A particle in a floor plan of eight rectangles

· · A B ·
C D E F G
H · · · ·

The columns are 1, 3, 3, 2 and 1 wide, and the rows, from the top, 2, 1 and 1 high. Bound the lowest eigenvalue λ of the continuum −∇² in the lettered region, with ψ = 0 on its walls. Is the five-point finite-difference eigenvalue a bound here?

Bounds are rounded outwards (lower ones down, upper ones up). Gaps and percentages come from the printed bounds.

Enlarging the region lowers λ, so the enclosing 10×4 box gives λ ≥ π²(1/100 + 1/16) ≥ 0.7155. Rounding it into a disc of the same area 21 also lowers it (Faber–Krahn), so λ ≥ 2.4048²π/21 ≥ 0.8651. Along a wall-to-wall chord of length ℓ, the kinetic energy is at least π²/ℓ² per unit probability. Summed over the axis-parallel chords through a point, 1/ℓ² is 1/100 + 1/9 = 109/900 in E and F; 1/25 + 1/9 = 34/225 in A and B; 1/100 + 1/4 = 13/50 in C; 1/100 + 1 = 101/100 in D and G; 1/4 + 1 = 5/4 in H. So λ ≥ 109π²/900 ≥ 1.195.

The inscribed 5×3 rectangle ABEF gives λ ≤ 34π²/225 ≤ 1.492.

Hersch's method gives each shared edge its own number p, and adds p∫ψ² over that edge to the energy on one side and −p∫ψ² on the other, which changes nothing in total. Each rectangle then separates into intervals with these Robin coefficients at their ends (∞ at walls), and λ is at least the lowest rectangle's level. The table gives each interval's two coefficients and its ground state, with rounded constants and coordinates measured within the rectangle, and adds up the exact levels, each rounded down.

rectangle | x ends: ground state | y ends: ground state | level ≥
A | (∞, 0.198): sin(0.626x) | (0.582, ∞): sin(1.04(2−y)) | 0.3915 + 1.0824 = 1.4739
B | (−0.198, ∞): sin(0.634(2−x)) | (0.565, ∞): sin(1.04(2−y)) | 0.4020 + 1.0716 = 1.4736
C | (∞, −2.182): sinh(2.12x) | (2.915, ∞): sin(2.44(1−y)) | −4.4945 + 5.9725 = 1.4780
D | (2.182, −2.897): cosh(2.90x + 0.98) | (∞, ∞): sin(πy) | −8.3927 + 9.8696 = 1.4769
E | (2.897, 0.186): sin(0.565x + 0.19) | (∞, −0.582): sin(1.07y) | 0.3195 + 1.1541 = 1.4736
F | (−0.186, 2.915): sin(0.526(2−x) + 0.18) | (∞, −0.565): sin(1.09y) | 0.2769 + 1.1970 = 1.4739
G | (−2.915, ∞): sinh(2.90(1−x)) | (∞, ∞): sin(πy) | −8.3944 + 9.8696 = 1.4752
H | (∞, ∞): sin(πx) | (∞, −2.915): sinh(2.90y) | 9.8696 − 8.3944 = 1.4752

Hence λ ≥ 1.4736, set by B and E. Subdividing tightens this. Each row below uses the optimal p on its grid for the lower bound, and Rayleigh–Ritz with piecewise biquadratic functions for the upper one. Graded parts grow as 1:3:5:… from both ends.

parts per side | numbers p | functions | lower | upper | gap/upper | time
1 | 8 | 17 | 1.4738 | 1.4976 | 1.6% | 5 ms
2 equal | 48 | 97 | 1.4769 | 1.4849 | 0.54% | 10 ms
4 equal | 224 | 449 | 1.4794 | 1.4830 | 0.24% | 20 ms
8 equal | 960 | 1921 | 1.4808 | 1.4826 | 0.12% | 70 ms
8 graded | 960 | 1921 | 1.48169 | 1.48239 | 0.047% | 70 ms
16 graded | 3968 | 7937 | 1.48212 | 1.48234 | 0.015% | 0.3 s

The certificate's 1.4736 closes 97% of the gap between the chords' 1.195 and the upper bound 1.48234.

On a box, the five-point Laplacian always underestimates λ. On this region it gives, in floating point:

spacing | inner points | eigenvalue | verdict
1/2 | 57 | 1.45911 | too low
1/3 | 148 | 1.47291 | too low
1/4 | 281 | 1.47749 | too low
1/6 | 673 | 1.48054 | too low
1/8 | 1233 | 1.48150 | too low
1/12 | 2857 | 1.48210 | too low
1/16 | 5153 | 1.48227 | inside the enclosure
1/24 | 11761 | 1.48235 | too high

It errs on both sides, so it is no bound of either kind.